Moment hierarchy for the spin-1/2 XXZ model on the centred pyrochlore lattice, J = (1, 0.3), Δ = 2

Spins 1/2 with Pauli matrices X, Y, Z sit on the infinite centred pyrochlore lattice (an extra site inside every tetrahedron). Its 3D cell has six sites (A1 to A4, B1, B2), and A2(0,1,0) is A2 shifted by (0,1,0) cells. Each cell's 20 bonds form two symmetry classes:
class 1, J₁ = 1: A1–A2, A1–A2(0,1,0), A1–A3, A1–A3(1,0,0), A1–A4, A1–A4(0,0,−1), A2–A3, A2–A3(1,−1,0), A2–A4, A2–A4(0,−1,−1), A3–A4, A3–A4(−1,0,−1) (making a connected net)
class 2, J₂ = 0.3: A1–B1, A1–B2, A2–B1(0,−1,0), A2–B2, A3–B1(−1,0,0), A3–B2, A4–B1(0,0,1), A4–B2 (spokes, making a connected net)
H = Σ J (XᵢXⱼ + YᵢYⱼ + Δ ZᵢZⱼ) counts each bond once, with Δ = 2. Bound the ground-state energy per site, e.

Bounds and proved ranges are rounded outwards (lower ends down, upper ends up). Gaps and percentages come from the printed numbers.

Let t₁, t₂ be the means of ⟨XX + YY⟩ over each class and z₁, z₂ those of ⟨ZZ⟩ over each class. Then e = 2t₁ + 0.4 t₂ + 4z₁ + 0.8 z₂. Averaged over spin rotations about z, a bond has ⟨XX⟩ = ⟨YY⟩ = t/2. Squares give a first bound. Products are symmetrized, so that anticommuting strings cancel, and a string outside H is bounded by ±1.
Call B1 site 0 and A1, A2(0,1,0), A3(1,0,0), A4(0,0,−1) sites 1 to 4, with T₁ = X₀X₁+X₀X₂+X₀X₃+X₀X₄+Y₀Y₁+Y₀Y₂+Y₀Y₃+Y₀Y₄ and T₂ = Z₀Z₁+Z₀Z₂+Z₀Z₃+Z₀Z₄. For V = 0.8 − 0.7 T₁ + T₂,
  0 ≤ V² = 0.64 − 1.12 T₁ + 1.6 T₂ + 0.49 T₁² − 1.4 T₁T₂ + T₂².
On average T₁ = 4t₂, T₂ = 4z₂, T₁² = 8 + 12t₁ − 8z₂, T₁T₂ = −4t₂ and T₂² = 4 + 12z₁, so 5.88 t₁ + 1.12 t₂ + 12z₁ + 2.48 z₂ ≥ −8.56.
At the same site, for V = 0.5 + T₁ + 0.2 T₂,
  0 ≤ V² = 0.25 + T₁ + 0.2 T₂ + T₁² + 0.4 T₁T₂ + 0.04 T₂².
On average T₁ = 4t₂, T₂ = 4z₂, T₁² = 8 + 12t₁ − 8z₂, T₁T₂ = −4t₂ and T₂² = 4 + 12z₁, so 12t₁ + 2.4 t₂ + 0.48 z₁ − 7.2 z₂ ≥ −8.41.
Multiplying by 0.3332 and 0.0034 and adding gives e ≥ −2.88079 + R, with the remainder R = −0.00002 t₁ + 0.01866 t₂ − 0.00004 z₁ − 0.00186 z₂ (rounded away from zero). Since t₁ ≤ 2, t₂ ≥ −2, z₁ ≤ 1 and z₂ ≤ 1, R ≥ −0.03926. So e ≥ −2.9201.

Any state bounds e from above. These repeat a unit along the given cell vectors, perhaps with commuting or disjoint gates on top, so that interval arithmetic can evaluate them on the infinite lattice.
optimized unit | repeated by | e ≤
six unentangled spins | (1,0,0) (0,1,0) (0,0,1) | −1.3453
six spins with 20 commuting gates exp(−iθSᶻSᶻ), one a bond, in local axes | (1,0,0) (0,1,0) (0,0,1) | −1.7161
one 16-site and eight 1-site clusters | (1,1,1) (1,0,2) (1,−1,−1) | −1.6227
one 16-site and eight 1-site clusters joined by three 4-site gates | (1,1,1) (1,0,2) (1,−1,−1) | −1.7568

The matrix ⟨P†Q⟩ over any list of operators is positive semidefinite in every state. A ground state averaged over symmetries keeps its energy, so entries can be equated under translations and 48 point operations, and many vanish or coincide by spin symmetries and time reversal. Optimizing over the remaining entries, or moments, is a semidefinite program, whose dual certificate is verified in interval arithmetic. Lists are centred on A1 and B1, with 1 included, and reach is the sum of an operator's sites' distances from the centre, in bonds. For example, with A1, A2, B1, A3 as sites 0 to 3, the matrix's real part includes
P \ Q | X₀ | X₁ | X₂ | iZ₀Y₂ | iZ₀Y₃
X₀ | 1 | (1/2)t₁ | (1/2)t₂ | (1/2)t₂ | (1/2)t₁
X₁ | (1/2)t₁ | 1 | ⟨X₁X₂⟩ | 0 | 0
X₂ | (1/2)t₂ | ⟨X₁X₂⟩ | 1 | −z₂ | 0
iZ₀Y₂ | (1/2)t₂ | 0 | −z₂ | 1 | ⟨X₁X₂⟩
iZ₀Y₃ | (1/2)t₁ | 0 | 0 | ⟨X₁X₂⟩ | 1

rung | operators added (how many at each centre) | moments | e ≥ | relative gap to −1.7568 | uncertified t₁, t₂, z₁, z₂ | seconds
1 | X, Y, Z to reach 1 (27+15); H's own bond strings to reach 1 (24+12) | 12 | −2.1584 | 23% | −0.48, −0.14, −0.27, −0.07 | <0.1
2 | X, Y, Z to reach 3 (297+207); H's own bond strings to reach 3 (132+78) | 387 | −2.1584 | 23% | −0.48, −0.14, −0.27, −0.07 | 0.5
3 | other Pauli strings on bonds to reach 2 (120+60) | 445 | −2.1088 | 20% | −0.46, −0.13, −0.27, −0.07 | 0.8
4 | products of spins two steps apart to reach 2 (360+144) | 1087 | −2.0920 | 19% | −0.45, −0.13, −0.27, −0.07 | 3
5 | three-spin products to reach 2 (756+162) | 2396 | −2.0842 | 19% | −0.45, −0.12, −0.27, −0.07 | 17
Three-spin products live on connected triples.

Starting from rung 4's −2.0920, each group of operators is either dropped or extended by one shell, and the extensions' gains were used to choose rung 5:
operators | e ≥ if dropped | next reach (how many) | moments | e ≥ if extended
X, Y, Z | −2.1192 | 4 (621+459) | 1241 | −2.0898
H's own bond strings | −2.0920 | 4 (240+150) | 1769 | −2.0920
other Pauli strings on bonds | −2.1163 | 3 (264+156) | 1411 | −2.0905
products of spins two steps apart | −2.1088 | not run | – | –
three-spin products | absent | 2 (756+162) | 2396 | −2.0842
Dropping X, Y, Z costs most, 0.0272 or 8.1% of that rung's gap. Of the extensions that were run, that of three-spin products gains most, 0.0078 or 2.3% of that rung's gap.

Rung 5 raises the −2.9201 worked out above to −2.0842, with a separate certificate that isn't printed. So −2.0842 ≤ e ≤ −1.7568, which is 0.4115 to 0.7389 below the unentangled state's −1.3453. Minimizing and maximizing a mean under rung 4 and e ≤ −1.7568 bounds it too.
symmetry-averaged mean | rung 5, uncertified | best trial state | proved range
t₁ | −0.452 | −0.328 | −0.532 to −0.164
t₂ | −0.122 | −0.0003 | −0.575 to 0.332
z₁ | −0.269 | −0.270 | not run
z₂ | −0.072 | −0.028 | −0.308 to 0.165
XX on A1–B1(−1,0,0) (2 steps) | 0.002 | not run | −0.200 to 0.206
XX on A1–A2(1,0,0) (2 steps) | 0.041 | not run | −0.141 to 0.194
XX on A1–A1(1,−1,0) (3 steps) | 0.001 | not run | −0.356 to 0.500
XX on A1–B1(1,−1,0) (3 steps) | −0.014 | not run | not run
XX on A1–B1(1,−1,1) (4 steps) | 0.012 | not run | not run

At other values of Δ, rung 4 and a state with commuting gates, its repeating unit and angles chosen afresh for each row, give these bounds, beside the rung's uncertified means:
Δ | e ≥ | e ≤ | relative gap | t₁ | t₂ | z₁ | z₂ | XX on A1–B1(−1,0,0)
0.5 | −1.3014 | −1.0138 | 28% | −0.51 | −0.14 | −0.22 | −0.06 | 0.01
1 | −1.5483 | −1.1739 | 32% | −0.49 | −0.13 | −0.24 | −0.07 | 0.005
1.5 | −1.8139 | −1.4364 | 26% | −0.47 | −0.13 | −0.26 | −0.07 | −0.003
2.5 | −2.3801 | −2.0073 | 19% | −0.43 | −0.13 | −0.28 | −0.07 | −0.01
3 | −2.6758 | −2.3067 | 16% | −0.42 | −0.13 | −0.28 | −0.07 | −0.01
4 | −3.2838 | −2.9221 | 12% | −0.38 | −0.12 | −0.29 | −0.07 | −0.01